Order of two Bloch levels at k = (1/2, 0) in an oblique lattice with plane group p2

A particle in the infinite continuum has H = −∇² + V, with

V = 0.3 C₁ + 0.3 C₂ − 0.3 C₃
C₁ = cos x
C₂ = cos(x − y)
C₃ = cos(x + y)

The coordinates are the phases bᵢ·r of the cell's reciprocal basis, so ∇² = ∂x² + 0.5∂x∂y + 2∂y², with energies in units of ħ²b₁²/2m. Reciprocal vectors G = (h, j) have integer entries, and |G|² = h² + 0.5hj + 2j².

At Bloch vector k = (1/2, 0), sector A is odd under (x, y) → (−x, −y). Sector B is even under (−x, −y). Bound their lowest levels, E_A and E_B, and Δ = E_B − E_A.

Bounds are rounded outwards (lower ones down, upper ones up). Percentages and bounds on Δ come from the printed numbers.

Term by term V ≥ −(0.3×1 + 0.3×1 + 0.3×1) = −0.9, and subdividing the cell proves V ≥ v = −0.671.

Sector A has symmetrized waves of kinetic energy 0.25, 2, 2.25, …, of which eight are needed.

function | kinetic energy t | mean square
f₁ = sin(x/2) | 0.25 | 1/2
f₂ = sin(x/2 − y) | 2 | 1/2
f₃ = sin(3x/2) | 2.25 | 1/2
f₄ = sin(x/2 + y) | 2.5 | 1/2
f₅ = sin(3x/2 − y) | 3.5 | 1/2
f₆ = sin(3x/2 + y) | 5 | 1/2
f₇ = sin(3x/2 − 2y) | 8.75 | 1/2
f₈ = sin(x/2 + 2y) | 8.75 | 1/2

C₁f₁ = −(1/2) f₁ + (1/2) f₃
C₂f₁ = −(1/2) f₂ + (1/2) f₅
C₃f₁ = −(1/2) f₄ + (1/2) f₆
Vf₁ = −0.15 f₁ − 0.15 f₂ + 0.15 f₃ + 0.15 f₄ + 0.15 f₅ − 0.15 f₆
C₁f₂ = −(1/2) f₄ + (1/2) f₅
C₂f₂ = −(1/2) f₁ + (1/2) f₇
C₃f₂ = (1/2) f₃ − (1/2) f₈
Vf₂ = −0.15 f₁ − 0.15 f₃ − 0.15 f₄ + 0.15 f₅ + 0.15 f₇ + 0.15 f₈

So f₁ has energy θ = 0.25 − 0.15 = 0.1, and squared couplings (after normalization) w₂ = 0.15² = 0.0225, w₃ = 0.15² = 0.0225, w₄ = 0.15² = 0.0225, w₅ = 0.15² = 0.0225 and w₆ = 0.15² = 0.0225. Orthogonal to f₁ and f₂, H ≥ t + v ≥ 2.25 − 0.671 = 1.579. So E = 0.0503 is a lower bound if the Schur complement of H − E on f₁ and f₂ is nonnegative. Each other function lowers that by at most the product of its couplings over t + v − E, which leaves 1/2 × [[a, b], [b, c]], with
a = 0.0497 − 0.0225/1.5287 − 0.0225/1.7787 − 0.0225/2.7787 − 0.0225/4.2787 ≥ 0.00897
c = 1.9497 − 0.0225/1.5287 − 0.0225/1.7787 − 0.0225/2.7787 − 0.045/8.0287 ≥ 1.90862
|b| = |−0.15 + 0.0225/1.5287 + 0.0225/1.7787 − 0.0225/2.7787| ≤ 0.13073
As a > 0 and ac ≥ b², E_A ≥ 0.0503. From above, f₁ + u f₂ has energy (0.1 − 0.3 u + 2 u²)/(1 + u²), and u = 0.078 gives E_A ≤ 0.0883.

Sector B starts at t = 0.25, 2, 2.25, …, of which eight are needed.

function | t | mean square
g₁ = cos(x/2) | 0.25 | 1/2
g₂ = cos(x/2 − y) | 2 | 1/2
g₃ = cos(3x/2) | 2.25 | 1/2
g₄ = cos(x/2 + y) | 2.5 | 1/2
g₅ = cos(3x/2 − y) | 3.5 | 1/2
g₆ = cos(3x/2 + y) | 5 | 1/2
g₇ = cos(3x/2 − 2y) | 8.75 | 1/2
g₈ = cos(x/2 + 2y) | 8.75 | 1/2

C₁g₁ = (1/2) g₁ + (1/2) g₃
C₂g₁ = (1/2) g₂ + (1/2) g₅
C₃g₁ = (1/2) g₄ + (1/2) g₆
Vg₁ = 0.15 g₁ + 0.15 g₂ + 0.15 g₃ − 0.15 g₄ + 0.15 g₅ − 0.15 g₆
C₁g₂ = (1/2) g₄ + (1/2) g₅
C₂g₂ = (1/2) g₁ + (1/2) g₇
C₃g₂ = (1/2) g₃ + (1/2) g₈
Vg₂ = 0.15 g₁ − 0.15 g₃ + 0.15 g₄ + 0.15 g₅ + 0.15 g₇ − 0.15 g₈

Here θ = 0.25 + 0.15 = 0.4, and w₂ = 0.15² = 0.0225, w₃ = 0.15² = 0.0225, w₄ = 0.15² = 0.0225, w₅ = 0.15² = 0.0225 and w₆ = 0.15² = 0.0225. Keeping g₁ and g₂, with E = 0.3335 below 2.25 − 0.671:
a = 0.0665 − 0.0225/1.2455 − 0.0225/1.4955 − 0.0225/2.4955 − 0.0225/3.9955 ≥ 0.01874
c = 1.6665 − 0.0225/1.2455 − 0.0225/1.4955 − 0.0225/2.4955 − 0.045/7.7455 ≥ 1.61856
|b| = |0.15 + 0.0225/1.2455 + 0.0225/1.4955 − 0.0225/2.4955| ≤ 0.1741
As a > 0 and ac ≥ b², E_B ≥ 0.3335. From above, g₁ + u g₂ has energy (0.4 + 0.3 u + 2 u²)/(1 + u²), and u = −0.093 gives E_B ≤ 0.3861.

So far 0.2452 ≤ Δ ≤ 0.3358, which already puts A lower. Now let P project on a sector's n functions of least kinetic energy, listed above or not. Ritz's upper bound ignores the rest. Schur's lower bound keeps the couplings to them, but lowers V to −0.671 among them. Aronszajn's lowers W = V + 0.671 ≥ 0 to WP(PWP)⁻¹PW, and also bounds the second level, which Temple's inequality needs.

sector | n | Ritz (upper) | Schur | Aronszajn | Temple | (upper − best lower)/splitting | time
A | 1 | 0.100 | 0.041 | 0.047 | 0.011 | 18% | 3 ms
A | 3 | 0.080 | 0.055 | 0.056 | 0.041 | 8.4% | 4 ms
A | 7 | 0.06011 | 0.05995 | 0.05995 | 0.05947 | 0.056% | 3 ms
A | 16 | 0.0599703 | 0.0599686 | 0.0599686 | 0.0599567 | 0.00059% | 4 ms
B | 1 | 0.400 | 0.329 | 0.335 | 0.283 | 23% | 3 ms
B | 3 | 0.372 | 0.337 | 0.340 | 0.320 | 11% | 4 ms
B | 7 | 0.34755 | 0.34728 | 0.34729 | 0.34630 | 0.090% | 4 ms
B | 16 | 0.3473065 | 0.3473051 | 0.3473051 | 0.3472936 | 0.00049% | 3 ms

Hence 0.2873348 ≤ Δ ≤ 0.2873379, and A is lower. Among all the levels at this k (uncertified), E_A is band 1 and E_B is band 2.

First-order perturbation theory gives Δ = 0.3. Second order gives 0.1 − 0.0225/1.75 − 0.0225/2 − 0.0225/2.25 − 0.0225/3.25 − 0.0225/4.75 ≈ 0.0542 for A, which is provably too low, by about 2.0% of |Δ|. For B it gives 0.4 − 0.0225/1.75 − 0.0225/2 − 0.0225/2.25 − 0.0225/3.25 − 0.0225/4.75 ≈ 0.3542, which is provably too high, by about 2.4% of |Δ|.

Against E_A ≈ 0.0599687 (from a more precise calculation), at n = 7 the Ritz value, 0.0601068, is 0.0001381 too high and the Schur bound, 0.0599555, is 0.0000132 too low. The omitted part of the state has mean kinetic energy 8.3 and mean potential 0.04 (uncertified), where the bound assumes −0.671. Giving every omitted function the least of their kinetic energies, 7, makes the Schur bound 0.0599202, which multiplies its error by 3.7. Using the floor −0.9 instead makes the Schur bound 0.0599507, which multiplies its error by 1.4.